Temple's bound as a function of the coupling for a linear rotor in an axial field

(a) A linear rotor has H = L² + V with V = gP and P = 4 cos θ − cos²θ, in units of its rotational constant. E₀ is its lowest energy. Enclose E₀ by explicit functions of a small g ≥ 0.
(b) As in (a), with P = 2 cos θ − cos²θ.
(c) As in (a), with P = cos θ − cos²θ.

Bounds are rounded outwards (lower ones down, upper ones up). Percentage gaps come from the rounded numbers as printed.

(a) The ground state has no node, so work among functions of θ alone. Here ∇²ψ = ψ″ + ψ′ cot θ, with weight sin θ. Put c = cos θ ∈ [−1, 1].

At g = 0, φ = 1 has energy 0 and the next level is 2. As
  P + 5 = −c² + 4c + 5 = (c + 1)(5 − c) ≥ 0
the next level stays at or above 2 − 5g. Averaging over the normalized measure, ⟨cⁿ⁺²⟩/⟨cⁿ⟩ = (n + 1)/(n + 3) and odd moments vanish, so ⟨c²⟩ = 1/3, ⟨c⁴⟩ = 1/5, ⟨c⁶⟩ = 1/7 and ⟨c⁸⟩ = 1/9. Then
  ⟨P⟩ = ⟨−c² + 4c⟩ = −1/3
  ⟨P²⟩ = ⟨c⁴ − 8c³ + 16c²⟩ = 1/5 + 16/3 = 83/15
so for g < 3/7, Temple's inequality puts E₀ between η = −g/3 and η − (244/45)g²/(2 − 14g/3).

The state ψ = (1 + gh)φ with h = c²/6 − 2c − 1/18 has ⟨h⟩ = 0 and cancels the first order, leaving (H − η)ψ = g²Rφ with R = (P + 1/3)h = −c⁴/6 + 8c³/3 − 71c²/9 − 8c/9 − 1/54. Here
  ⟨h²⟩ = ⟨c⁴/36 − 2c³/3 + 215c²/54 + 2c/9 + 1/324⟩ = 1/180 + 215/162 + 1/324 = 541/405
  ⟨R⟩ = ⟨−c⁴/6 + 8c³/3 − 71c²/9 − 8c/9 − 1/54⟩ = −1/30 − 71/27 − 1/54 = −362/135
  ⟨hR⟩ = ⟨−c⁶/36 + 7c⁵/9 − 239c⁴/36 + 418c³/27 + 239c²/108 + 7c/81 + 1/972⟩ = −1/252 − 239/180 + 239/324 + 1/972 = −5044/8505
  ⟨R²⟩ = ⟨c⁸/36 − 8c⁷/9 + 263c⁶/27 − 376c⁵/9 + 115c⁴/2 + 376c³/27 + 263c²/243 + 8c/243 + 1/2916⟩ = 1/324 + 263/189 + 23/2 + 263/729 + 1/2916 = 7516/567
So the squared norm is N = 1 + 541g²/405, and the form of H − η is q = −362g²/135 − 5044g³/8505. With Δ = 2 − 14g/3, Temple's inequality reads (Δq − g⁴⟨R²⟩)/(ΔN − q) ≤ E₀ − η ≤ q/N while ΔN > q, that is
  (−724g²/135 + 19268g³/1701 − 267604g⁴/25515)/(2 − 14g/3 + 2168g²/405 − 47974g³/8505) ≤ E₀ − η ≤ (−362g²/135 − 5044g³/8505)/(1 + 541g²/405)
Both sides start with the second-order term −362g²/135.

At three couplings, the last bounds on E₀ and their gap as a share of the second-order term are
g | lower | upper | numerical (uncertified) | size of that term | gap
1/24 | −0.0185862 | −0.0185762 | −0.0185793 | 0.00466 | 0.21%
1/10 | −0.06075 | −0.06037 | −0.06048 | 0.0268 | 1.4%
1/5 | −0.1806 | −0.1729 | −0.1744 | 0.107 | 7.2%

(b) At g = 0, φ = 1 has energy 0 and the next level is 2. As
  P + 3 = −c² + 2c + 3 = (c + 1)(3 − c) ≥ 0
the next level stays at or above 2 − 3g. Averaging over the normalized measure, ⟨cⁿ⁺²⟩/⟨cⁿ⟩ = (n + 1)/(n + 3) and odd moments vanish, so ⟨c²⟩ = 1/3, ⟨c⁴⟩ = 1/5, ⟨c⁶⟩ = 1/7 and ⟨c⁸⟩ = 1/9. Then
  ⟨P⟩ = ⟨−c² + 2c⟩ = −1/3
  ⟨P²⟩ = ⟨c⁴ − 4c³ + 4c²⟩ = 1/5 + 4/3 = 23/15
so for g < 3/4, Temple's inequality puts E₀ between η = −g/3 and η − (64/45)g²/(2 − 8g/3).

The state ψ = (1 + gh)φ with h = c²/6 − c − 1/18 has ⟨h⟩ = 0 and cancels the first order, leaving (H − η)ψ = g²Rφ with R = (P + 1/3)h = −c⁴/6 + 4c³/3 − 17c²/9 − 4c/9 − 1/54. Here
  ⟨h²⟩ = ⟨c⁴/36 − c³/3 + 53c²/54 + c/9 + 1/324⟩ = 1/180 + 53/162 + 1/324 = 136/405
  ⟨R⟩ = ⟨−c⁴/6 + 4c³/3 − 17c²/9 − 4c/9 − 1/54⟩ = −1/30 − 17/27 − 1/54 = −92/135
  ⟨hR⟩ = ⟨−c⁶/36 + 7c⁵/18 − 59c⁴/36 + 47c³/27 + 59c²/108 + 7c/162 + 1/972⟩ = −1/252 − 59/180 + 59/324 + 1/972 = −1264/8505
  ⟨R²⟩ = ⟨c⁸/36 − 4c⁷/9 + 65c⁶/27 − 44c⁵/9 + 43c⁴/18 + 44c³/27 + 65c²/243 + 4c/243 + 1/2916⟩ = 1/324 + 65/189 + 43/90 + 65/729 + 1/2916 = 32/35
So the squared norm is N = 1 + 136g²/405, and the form of H − η is q = −92g²/135 − 1264g³/8505. With Δ = 2 − 8g/3, Temple's inequality reads (Δq − g⁴⟨R²⟩)/(ΔN − q) ≤ E₀ − η ≤ q/N while ΔN > q, that is
  (−184g²/135 + 12928g³/8505 − 1888g⁴/3645)/(2 − 8g/3 + 548g²/405 − 6352g³/8505) ≤ E₀ − η ≤ (−92g²/135 − 1264g³/8505)/(1 + 136g²/405)
Both sides start with the second-order term −92g²/135.

At three couplings, the last bounds on E₀ and their gap as a share of the second-order term are
g | lower | upper | numerical (uncertified) | size of that term | gap
1/14 | −0.0273409 | −0.0273345 | −0.0273367 | 0.00348 | 0.18%
1/5 | −0.09518 | −0.09473 | −0.09486 | 0.0273 | 1.6%
1/3 | −0.1935 | −0.1894 | −0.1902 | 0.0757 | 5.4%

(c) At g = 0, φ = 1 has energy 0 and the next level is 2. As
  P + 2 = −c² + c + 2 = (c + 1)(2 − c) ≥ 0
the next level stays at or above 2 − 2g. Averaging over the normalized measure, ⟨cⁿ⁺²⟩/⟨cⁿ⟩ = (n + 1)/(n + 3) and odd moments vanish, so ⟨c²⟩ = 1/3, ⟨c⁴⟩ = 1/5, ⟨c⁶⟩ = 1/7 and ⟨c⁸⟩ = 1/9. Then
  ⟨P⟩ = ⟨−c² + c⟩ = −1/3
  ⟨P²⟩ = ⟨c⁴ − 2c³ + c²⟩ = 1/5 + 1/3 = 8/15
so for g < 6/5, Temple's inequality puts E₀ between η = −g/3 and η − (19/45)g²/(2 − 5g/3).

The state ψ = (1 + gh)φ with h = c²/6 − c/2 − 1/18 has ⟨h⟩ = 0 and cancels the first order, leaving (H − η)ψ = g²Rφ with R = (P + 1/3)h = −c⁴/6 + 2c³/3 − 7c²/18 − 2c/9 − 1/54. Here
  ⟨h²⟩ = ⟨c⁴/36 − c³/6 + 25c²/108 + c/18 + 1/324⟩ = 1/180 + 25/324 + 1/324 = 139/1620
  ⟨R⟩ = ⟨−c⁴/6 + 2c³/3 − 7c²/18 − 2c/9 − 1/54⟩ = −1/30 − 7/54 − 1/54 = −49/270
  ⟨hR⟩ = ⟨−c⁶/36 + 7c⁵/36 − 7c⁴/18 + 13c³/108 + 7c²/54 + 7c/324 + 1/972⟩ = −1/252 − 7/90 + 7/162 + 1/972 = −319/8505
  ⟨R²⟩ = ⟨c⁸/36 − 2c⁷/9 + 31c⁶/54 − 4c⁵/9 − 5c⁴/36 + 4c³/27 + 31c²/486 + 2c/243 + 1/2916⟩ = 1/324 + 31/378 − 1/36 + 31/1458 + 1/2916 = 179/2268
So the squared norm is N = 1 + 139g²/1620, and the form of H − η is q = −49g²/270 − 319g³/8505. With Δ = 2 − 5g/3, Temple's inequality reads (Δq − g⁴⟨R²⟩)/(ΔN − q) ≤ E₀ − η ≤ q/N while ΔN > q, that is
  (−49g²/135 + 3869g³/17010 − 335g⁴/20412)/(2 − 5g/3 + 143g²/405 − 3589g³/34020) ≤ E₀ − η ≤ (−49g²/270 − 319g³/8505)/(1 + 139g²/1620)
Both sides start with the second-order term −49g²/270.

At three couplings, the last bounds on E₀ and their gap as a share of the second-order term are
g | lower | upper | numerical (uncertified) | size of that term | gap
1/9 | −0.0393304 | −0.0393265 | −0.0393281 | 0.00224 | 0.17%
1/3 | −0.13281 | −0.13246 | −0.13257 | 0.0202 | 1.7%
1/2 | −0.21768 | −0.21567 | −0.21619 | 0.0454 | 4.4%